The total spin of the ground state of a Heisenberg magnet on a graph of eight sites and twelve bonds

Site i has spin sᵢ and spin vector Sᵢ (ħ = 1). How large can the total spin of a ground state be, and how much does a larger spin cost?
  (a) H = 4S₁·S₂ + 4S₁·S₃ + 4S₂·S₄ + 3S₂·S₅ + 3S₂·S₆ + 4S₃·S₄ + 3S₃·S₅ + 3S₃·S₆ + 4S₅·S₇ + 4S₅·S₈ + 4S₆·S₇ + 4S₆·S₈, with spin 1/2 on sites 1, 4, 7 and 8; 5/2 on sites 2, 3, 5 and 6
  (b) H = S₁·S₂ + S₁·S₃ + S₂·S₄ + S₂·S₅ + S₂·S₆ + S₃·S₄ + S₃·S₅ + S₃·S₆ + S₅·S₇ + S₅·S₈ + S₆·S₇ + S₆·S₈, with all spins 1/2
  (c) H = S₁·S₂ + S₁·S₃ + S₂·S₄ + S₂·S₅ + S₂·S₆ + S₃·S₄ + S₃·S₅ + S₃·S₆ + S₅·S₇ + S₅·S₈ + S₆·S₇ + S₆·S₈, with all spins 3/2

Bounds are rounded outwards (lower ones down, upper ones up). Percentages come from the rounded numbers as printed.

(a) First take the state with
  S₁ + S₄ + S₅ + S₆ (spin 6) and S₂ + S₃ + S₇ + S₈ (spin 6) coupled to spin 0, with scalar product −42
In a group of sites at its largest spin p, Sᵢ acts as sᵢ/p times the group's spin, and an inner bond gives sᵢsⱼ. This gives ⟨H⟩ = 4·(−35/24) + 4·(−35/24) + 4·(−35/24) + 3·(−175/24) + 3·(−175/24) + 4·(−35/24) + 3·(−175/24) + 3·(−175/24) + 4·(−35/24) + 4·(−35/24) + 4·(−35/24) + 4·(−35/24) = −805/6 ≤ −134.1666.

If the spins of two groups of sites add up to p ≥ q, the scalar product of their spin vectors is at least −q(p + 1). Two groups of sites whose spins add up to p and q have, at total spin S, a scalar product of at least [S(S+1) − p(p+1) − q(q+1)]/2. When a block's field μ equals one of its allowed values of S, S(S+1)/2 − μS is least there. A multiplet of spin 3 or more has a member with Σᵢ Sᵢᶻ ≥ 3. On it, write H as the sum of the left sides in
  6(−S₇ᶻ) ≥ −3
  6(−S₈ᶻ) ≥ −3
  (S₁ + S₄)·(S₂ + S₃) ≥ −1·6 = −6
  3[(S₂ + S₃)·(S₁ + S₄ + S₅ + S₆) − 2(S₁ + S₂ + S₃ + S₄ + S₅ + S₆)ᶻ] ≥ 3[(6 − 30 − 42)/2 − 4] = −111
  4(S₅ + S₆)·(S₇ + S₈) ≥ −4·1·6 = −24
  6Σᵢ Sᵢᶻ ≥ 18
The shared terms add up: −6 + 6 = 0 for S₇ᶻ, S₈ᶻ; 1 + 3 = 4 for S₁·S₂, S₁·S₃, S₂·S₄, S₃·S₄; −3·2 + 6 = 0 for S₂ᶻ, S₃ᶻ, S₁ᶻ, S₄ᶻ, S₅ᶻ, S₆ᶻ. So its energy is at least −129.

Every ground state therefore has spin at most 2, and reaching spin 3 costs at least −129 + 805/6 = 31/6 ≥ 5.1666. Numerically (uncertified) the two energies are −134.650 and −115.449, so that is 27% of the true cost.

(b) First take the state with
  S₂ + S₃ + S₇ + S₈ (spin 2) and S₁ + S₄ + S₅ + S₆ (spin 2) coupled to spin 0, with scalar product −6
This gives ⟨H⟩ = −3/8 − 3/8 − 3/8 − 3/8 − 3/8 − 3/8 − 3/8 − 3/8 − 3/8 − 3/8 − 3/8 − 3/8 = −9/2 = −4.5.

A multiplet of spin 2 or more has a member with Σᵢ Sᵢᶻ ≥ 2. On it, write H as the sum of the left sides in
  (3/5)[S₂·(S₁ + S₄) − (3/2)(S₁ + S₂ + S₄)ᶻ] ≥ (3/5)[(15/4 − 3/4 − 2)/2 − 9/4] = −21/20
  (3/5)[S₃·(S₁ + S₄) − (3/2)(S₁ + S₃ + S₄)ᶻ] ≥ −21/20
  (3/5)[S₅·(S₇ + S₈) − (3/2)(S₅ + S₇ + S₈)ᶻ] ≥ −21/20
  (3/5)[S₆·(S₇ + S₈) − (3/2)(S₆ + S₇ + S₈)ᶻ] ≥ −21/20
  (3/5)[(S₂ + S₃)·(S₅ + S₆) − (S₂ + S₃ + S₅ + S₆)ᶻ] ≥ (3/5)[(2 − 2·2)/2 − 1] = −6/5
  (1/5)[(S₂ + S₃)·(S₁ + S₄ + S₅) − (3/2)(S₁ + S₂ + S₃ + S₄ + S₅)ᶻ] ≥ (1/5)[(15/4 − 2 − 15/4)/2 − 9/4] = −13/20
  (1/5)[(S₂ + S₃)·(S₁ + S₄ + S₆) − (3/2)(S₁ + S₂ + S₃ + S₄ + S₆)ᶻ] ≥ −13/20
  (1/5)[(S₅ + S₆)·(S₂ + S₇ + S₈) − (3/2)(S₂ + S₅ + S₆ + S₇ + S₈)ᶻ] ≥ −13/20
  (1/5)[(S₅ + S₆)·(S₃ + S₇ + S₈) − (3/2)(S₃ + S₅ + S₆ + S₇ + S₈)ᶻ] ≥ −13/20
  (12/5)Σᵢ Sᵢᶻ ≥ 24/5
Here 3/5 + 1/5 + 1/5 = 1 for S₁·S₂, S₂·S₄, S₁·S₃, S₃·S₄, S₅·S₇, S₅·S₈, S₆·S₇, S₆·S₈, S₂·S₅, S₂·S₆, S₃·S₅, S₃·S₆; −(3/5)·(3/2) − 3/5 − (1/5)·(3/2) − (1/5)·(3/2) − (1/5)·(3/2) + 12/5 = 0 for S₂ᶻ, S₃ᶻ, S₅ᶻ, S₆ᶻ; −(3/5)·(3/2) − (3/5)·(3/2) − (1/5)·(3/2) − (1/5)·(3/2) + 12/5 = 0 for S₁ᶻ, S₄ᶻ, S₇ᶻ, S₈ᶻ. So its energy is at least −16/5 = −3.2.

Every ground state therefore has spin at most 1, and reaching spin 2 costs at least −16/5 + 9/2 = 13/10 = 1.3. Numerically the two energies are −4.646 and −2.791, so that is 70% of the true cost.

(c) First take the state with
  S₂ + S₃ + S₇ + S₈ (spin 6) and S₁ + S₄ + S₅ + S₆ (spin 6) coupled to spin 0, with scalar product −42
This gives ⟨H⟩ = −21/8 − 21/8 − 21/8 − 21/8 − 21/8 − 21/8 − 21/8 − 21/8 − 21/8 − 21/8 − 21/8 − 21/8 = −63/2 = −31.5.

A multiplet of spin 3 or more has a member with Σᵢ Sᵢᶻ ≥ 3. On it, write H as the sum of the left sides in
  (1/2)[(S₁ + S₄)·(S₂ + S₃) − 2(S₁ + S₂ + S₃ + S₄)ᶻ] ≥ (1/2)[(6 − 2·12)/2 − 4] = −13/2
  (1/2)(S₂ + S₃)·(S₁ + S₄ + S₅ + S₆) ≥ −(1/2)·3·7 = −21/2
  (1/2)[(S₅ + S₆)·(S₇ + S₈) − 2(S₅ + S₆ + S₇ + S₈)ᶻ] ≥ −13/2
  (1/2)(S₅ + S₆)·(S₂ + S₃ + S₇ + S₈) ≥ −21/2
  Σᵢ Sᵢᶻ ≥ 3
Here 1/2 + 1/2 = 1 for S₁·S₂, S₁·S₃, S₂·S₄, S₃·S₄, S₂·S₅, S₂·S₆, S₃·S₅, S₃·S₆, S₅·S₇, S₅·S₈, S₆·S₇, S₆·S₈; −(1/2)·2 + 1 = 0 for S₁ᶻ, S₄ᶻ, S₂ᶻ, S₃ᶻ, S₅ᶻ, S₆ᶻ, S₇ᶻ, S₈ᶻ. So its energy is at least −31.

Every ground state therefore has spin at most 2, and reaching spin 3 costs at least −31 + 63/2 = 1/2 = 0.5.